The magnetization curve of the spin-1 Heisenberg cross-coupled ladder with single-ion anisotropy

Each cell n ∈ ℤ has spins aₙ and bₙ of length 1 (ħ = 1), and

H = H₀ − h Sᶻ_total, with H₀ = Σₙ [aₙ·aₙ₊₁ + bₙ·bₙ₊₁ + 1.5 aₙ·bₙ + 0.5 (aₙ·bₙ₊₁ + bₙ·aₙ₊₁) + 0.25 [(aᶻₙ)² + (bᶻₙ)²]].

Bound M, the ground state's Sᶻ per cell, for h ≥ 0.

Bounds on energies, M and h are rounded outwards (lower ones down, upper ones up). Widths come from the printed bounds.

Let e(h) be the ground-state energy per cell. At h = 4.2, the translates of

K = a₁·a₂ + b₁·b₂ + 0.75 a₁·b₁ + 0.75 a₂·b₂ + 0.5 a₁·b₂ + 0.5 b₁·a₂ + 0.125 (aᶻ₁)² + 0.125 (aᶻ₂)² + 0.125 (bᶻ₁)² + 0.125 (bᶻ₂)² − 2.1 aᶻ₁ − 2.1 aᶻ₂ − 2.1 bᶻ₁ − 2.1 bᶻ₂

add up to H. The lowest sectors of K begin at −3.998 for total Sᶻ = 0 (19 states), −5.252 for 1 (16), −5.569 for 2 (10) and −4.925 for 3 (4). So e(4.2) ≥ −5.569.

Below, L ≤ e comes in the same way from clusters of up to seven spins, with optimized weights. These are separate certificates, which are not printed, and L(4.2) = −5.259 improves on the bound from K. A matrix-product state with ⟨H₀⟩ ≤ ε and magnetization m (both rounded safely) gives e ≤ U = ε − hm, rounded up. Reversing all spins shows that M ≥ 0 for h > 0. A ground state at h is a trial state at h′, so (h′ − h)M ≤ U(h) − L(h′), and the best h′ on each side gives the last column. A cluster certificate proves M = 2 for h > 7.251.

h | ε | m | U | L | proved M
0 | −3.2784 | 0 | −3.2784 | −3.362 | within ±0.18
0.6 | −3.2416 | 0.0751 | −3.2866 | −3.395 | 0 to 0.32
1.2 | −3.1104 | 0.2215 | −3.3762 | −3.494 | 0.01 to 0.46
1.8 | −2.8913 | 0.3674 | −3.5526 | −3.663 | 0.13 to 0.61
2.4 | −2.5758 | 0.5176 | −3.818 | −3.928 | 0.27 to 0.76
3 | −2.1561 | 0.6729 | −4.1748 | −4.275 | 0.42 to 0.91
3.6 | −1.6238 | 0.8341 | −4.6265 | −4.725 | 0.58 to 1.06
4.2 | −0.9774 | 1 | −5.1774 | −5.259 | 0.75 to 1.21
4.8 | −0.2822 | 1.1534 | −5.8185 | −5.903 | 0.93 to 1.35
5.4 | 0.5845 | 1.3233 | −6.5613 | −6.625 | 1.09 to 1.51
6 | 1.5426 | 1.4915 | −7.4064 | −7.466 | 1.30 to 1.64
6.6 | 2.5616 | 1.6532 | −8.3495 | −8.39 | 1.47 to 1.78
7.2 | 4.2922 | 1.9021 | −9.4029 | −9.415 | 1.68 to 1.996
7.8 | 5 | 2 | −10.6 | −10.6 | 2

The trial magnetization rises at every step of this grid until it saturates.

At h = 3.6, the rows 3 and 4.2 give (−4.275 + 4.6265)/0.6 ≤ M ≤ (−4.6265 + 5.259)/0.6. That interval depends on the cluster (a run of sites in the order a₁, b₁, a₂, …) as follows.

best of up to three clusters of each length, by the sum of both L | L(3) | L(4.2) | M(3.6) | width, as a part of saturation | time
a₁…b₂ | −4.652 | −5.569 | 0 to 1.58 | 79% | 0.04 s
a₁…a₃ | −4.421 | −5.373 | 0.34 to 1.25 | 46% | 0.2 s
a₁…b₃ | −4.31 | −5.293 | 0.52 to 1.12 | 30% | 0.6 s
first table (up to 7 spins) | −4.275 | −5.259 | 0.58 to 1.06 | 24% | 3 s

The rounded table can't prove an exactly flat plateau, but it limits how wide one can be. A state of magnetization M has ⟨H₀⟩ ≥ L + hM for every row of the first table. To be a ground state it must lie at or below every trial energy, which is possible only between the fields listed here for chosen values of M.

M | ⟨H₀⟩ ≥ | lowest h | highest h
0 | −3.362 | 0 | (−3.1104 + 3.362)/0.2215 ≤ 1.14
1 | −1.059 | (−1.059 + 1.6238)/(1 − 0.8341) ≥ 3.40 | (−0.2822 + 1.059)/(1.1534 − 1) ≤ 5.07